An acceptor in a cubic valence band under uniaxial strain

The Luttinger parameters are γ₁ = 1, γ₂ = 0.1 and γ₃ = 0.4. With spin-3/2 matrices J, in effective atomic units, H = 0.625p² − 0.1Σ_a p_a²J_a² − 0.4Σ_(a<b) p_ap_b(J_aJ_b + J_bJ_a) − 0.25J_z² − 1/r. Enclose E, the lowest level with F_z = L_z + J_z ≡ 1/2 mod 4 and odd parity, in the 3D continuum.

Bounds, including intermediate ones, are rounded outwards (lower ones down, upper ones up); even an exact value may get a small safety margin. Gaps and percentages come from the printed numbers.

The bands' inverse masses are 0.8 and 1.2 along [001], and 0.2 and 1.8 along [111]. At p = 0 the states J_z = 3/2, 1/2, −1/2, −3/2 have energies −0.5625, −0.0625, −0.0625 and −0.5625, so the lowest edge is E₀ = −0.5625. The kinetic energy is ½p·Gp for a 12×12 matrix G, whose symmetric choice has eigenvalues −0.2325 (×4), 1.032 (×4), 2 (×2) and 2.4 (×2). The momenta commute, so −½iε_abc J_c + 0.4iε_abc J_c³ can be added to G_ab for free, which makes them 0.2 (×8), 2 (×2) and 3.2 (×2).

The kinetic energy is at least 0.0995p², and the sector's lowest Coulomb level has n = 2, so E ≥ −1/(2·0.199·2²) − 0.5625 ≥ −1.1907. From above, the trial function r e^(−λr) with nℓ, m, spin = 2p, −1, 3/2 has ⟨H⟩ = 0.52λ² − 0.5λ − 0.5625, and λ = 0.48 gives E ≤ −0.6826.

To prove E ≥ ε, show that H − ε has no negative eigenvalue. For a share t of the kinetic energy, write H − ε = [t(p² + λ²)/2 − 1/r] + W. The bracket is diagonal in the Sturmians, which are Coulomb functions with the common exponent λ and ⟨1/r⟩ = 1. Its entries are tλn − 1, with n = radial nodes + ℓ + 1, so only the first few are negative. W is a sum of squares ‖Xψ‖². Projecting each Xψ on a few Sturmians can only lower it, and leaves a finite matrix (Bazley–Fox).

Now every square is projected on n ≤ N + 1 and ℓ ≤ max ℓ + 1. The upper bound is Rayleigh–Ritz's on n ≤ N, with its own λ, and both are checked in interval arithmetic.
N | max ℓ | functions | λ | t | lower | upper | gap/binding | seconds, given λ
2 | 1 | 3 | 1.8 | 0.19 | −0.88 | −0.692 | 1.1 | 0.08
3 | 2 | 6 | 1.6 | 0.19 | −0.820 | −0.702 | 0.66 | 0.08
4 | 3 | 16 | 1.6 | 0.16 | −0.774 | −0.728 | 0.26 | 0.09
6 | 5 | 47 | 1.6 | 0.14 | −0.7470 | −0.7374 | 0.054 | 0.1
8 | 6 | 89 | 2 | 0.09 | −0.7427 | −0.7394 | 0.019 | 0.1
11 | 7 | 212 | 2 | 0.089 | −0.74121 | −0.74060 | 0.0034 | 0.3
15 | 8 | 356 | 2 | 0.089 | −0.74098 | −0.74072 | 0.0015 | 0.6
19 | 9 | 690 | 2.5 | 0.057 | −0.740882 | −0.740833 | 2.7e-4 | 2
The binding energy obeys 0.178333 ≤ E₀ − E ≤ 0.178382, and relative gaps use its lower end. The earlier lower bound falls short of the best upper one by 252% (G's least eigenvalue).

At N = 11 and ε = −0.74121, W = ½p·(G − 0.089)p + diag(0.00071, 0.50071, 0.50071, 0.00071).

Keeping only the lowest angular momenta, at N = 11 and the same λ, with t searched afresh:
max ℓ | its weight in ψ at N = 19 (uncertified) | lower | upper
1 | 0.9368 | −0.88 | −0.704
3 | 0.0556 | −0.758 | −0.7345
5 | 0.0069 | −0.7425 | −0.7397

The best Ritz function's moments (uncertified), with the first trial's in brackets, are ⟨1/r⟩ ≈ 0.518 (0.240), ⟨r⟩ ≈ 2.68 (5.21), ⟨p²⟩ ≈ 1.26 (0.230), ⟨J_z⟩ ≈ 1.27 (1.50) and ⟨J_z²⟩ ≈ 1.93 (2.25).

Other levels, bounded the same way:
sector | level | lower | upper | level − E ≥ | ≤
F_z ≡ 3/2 mod 4, even | 1 | −1.3227 | −1.3205 | −0.5819 | −0.5796
F_z ≡ 1/2 mod 4, even | 1 | −1.0308 | −1.0267 | −0.2900 | −0.2858
F_z ≡ 3/2 mod 4, odd | 1 | −0.75701 | −0.75678 | −0.01618 | −0.01589

Varying the coefficient of J_z²:
coefficient of J_z² | E₀ | binding at least | at most
0 | 0 | 0.34411 | 0.34471
−0.125 | −9/32 | 0.23903 | 0.23954
−0.25 | −0.5625 | 0.17833 | 0.17839
−0.5 | −1.125 | 0.14083 | 0.14088
−1 | −2.25 | 0.12870 | 0.12872